Rabi model: fourth level of a sector

A doublet (σz = ±1, σ₊ = σ₋† = |↑⟩⟨↓|) couples to an untruncated oscillator a. In units of a's quantum,
H = a†a + 1.5σz + 1.5(a + a†)(σ₊ + σ₋).
Enclose the fourth-lowest eigenvalue E among the states that H connects to |0,↓⟩ (no quanta).

Bounds are rounded outwards (lower ones down, upper ones up). Gaps come from the printed numbers.

aσ₊ annihilates |0,↓⟩, and a†σ₊ and a†σ₋ alternately generate |0,↓⟩, |1,↑⟩, |2,↓⟩, |3,↑⟩, |4,↓⟩, …. In this chain d(n) = ⟨n|H|n⟩ and β(n) = ⟨n−1|H|n⟩², counting sites from 0.
|2j,↓⟩: d(2j) = 2j − 1.5, β(2j) = 2.25(2j).
|2j+1,↑⟩: d(2j+1) = (2j+1) + 1.5 = 2j + 2.5, β(2j+1) = 2.25(2j+1).
Thus d = −1.5, 2.5, 0.5, 4.5, 2.5, 6.5, 4.5, 8.5, … and β = 0, 2.25, 4.5, 6.75, 9, 11.25, 13.5, 15.75, ….

For any weight q > 0, a link can lower the energy by at most qψ(n)² + (β/q)ψ(n−1)², by a completed square. So H ≥ diag R, with R(n) = d(n) − q(n) − β(n+1)/q(n+1) and q(0) = 0. For the tail, q(2j) = 0.5(2j) and q(2j+1) = 0.625(2j+1) give
R(2j) = 2j − 1.5 − 0.5(2j) − 3.6 = j − 5.1,
R(2j+1) = 2j + 2.5 − 0.625(2j+1) − 4.5 = 0.75j − 2.625.
Beyond site 16, R(n) ≥ R(17) = 3.375 ≥ x = 0.32, so there the pivots of H − x, eliminated inwards by p(n) = d(n) − x − β(n+1)/p(n+1), are at least q(n). From q(17) = 10.625, rounding down:
p(16): 14.18 − 38.25/10.625 → 10.58
p(15): 16.18 − 36/10.58 → 12.777
p(14): 12.18 − 33.75/12.777 → 9.538
p(13): 14.18 − 31.5/9.538 → 10.877
p(12): 10.18 − 29.25/10.877 → 7.49
p(11): 12.18 − 27/7.49 → 8.575
p(10): 8.18 − 24.75/8.575 → 5.293
p(9): 10.18 − 22.5/5.293 → 5.929
p(8): 6.18 − 20.25/5.929 → 2.764
p(7): 8.18 − 18/2.764 → 1.667
p(6): 4.18 − 15.75/1.667 → −5.269
p(5): 6.18 + 13.5/5.269 → 8.742
p(4): 2.18 − 11.25/8.742 → 0.893
p(3): 4.18 − 9/0.893 → −5.899
p(2): 0.18 + 6.75/5.899 → 1.324
p(1): 2.18 − 4.5/1.324 → −1.219
p(0): −1.82 + 2.25/1.219 → 0.025
With three negative pivots, Sylvester's law of inertia allows at most three levels below x, so E ≥ 0.32.

Cutting the chain after site 16 can only raise each level (Ritz). At x = 0.322, rounding up:
p(16): 14.178 → 14.178
p(15): 16.178 − 36/14.178 → 13.639
p(14): 12.178 − 33.75/13.639 → 9.704
p(13): 14.178 − 31.5/9.704 → 10.932
p(12): 10.178 − 29.25/10.932 → 7.503
p(11): 12.178 − 27/7.503 → 8.58
p(10): 8.178 − 24.75/8.58 → 5.294
p(9): 10.178 − 22.5/5.294 → 5.928
p(8): 6.178 − 20.25/5.928 → 2.763
p(7): 8.178 − 18/2.763 → 1.664
p(6): 4.178 − 15.75/1.664 → −5.287
p(5): 6.178 + 13.5/5.287 → 8.732
p(4): 2.178 − 11.25/8.732 → 0.89
p(3): 4.178 − 9/0.89 → −5.934
p(2): 0.178 + 6.75/5.934 → 1.316
p(1): 2.178 − 4.5/1.316 → −1.241
p(0): −1.822 + 2.25/1.241 → −0.008
Four are negative, so E < 0.322.

Likewise, with more digits and enough sites to converge, for levels 1 to 5:
level | uncoupled | lower | upper
1 | −1.5 | −2.5671 | −2.5670
2 | 0.5 | −1.7870 | −1.7869
3 | 2.5 | −0.8519 | −0.8518
4 | 2.5 | 0.3211 | 0.3212
5 | 4.5 | 1.6152 | 1.6153
Levels 1 and 2 stay at least 0.780 apart.

Levels 3 to 5 have the mean spacing D ≈ 1.23. Each row is a separate certificate, whose pivots keep more digits than the worked ones.
last site kept | lower (pivots) | upper (chain cut there) | gap/D | time
3 | −3.10 (tail) | 6.10 | 7.5 | 3 ms
5 | −2.10 (tail) | 3.70 | 4.7 | 4 ms
9 | −0.10 (tail) | 0.66 | 0.62 | 4 ms
13 | 0.315 | 0.330 | 0.012 | 4 ms
17 | 0.321088 | 0.321135 | 3.8e-5 | 6 ms
21 | 0.321108393 | 0.321108427 | 2.8e-8 | 6 ms
(tail): set by the least R further out.

The uncertified eigenvector's largest weights are 21% on |4,↓⟩, 21% on |8,↓⟩ and 12% on |9,↑⟩, with ⟨a†a⟩ ≈ 6.27 and ⟨σz⟩ ≈ −0.341.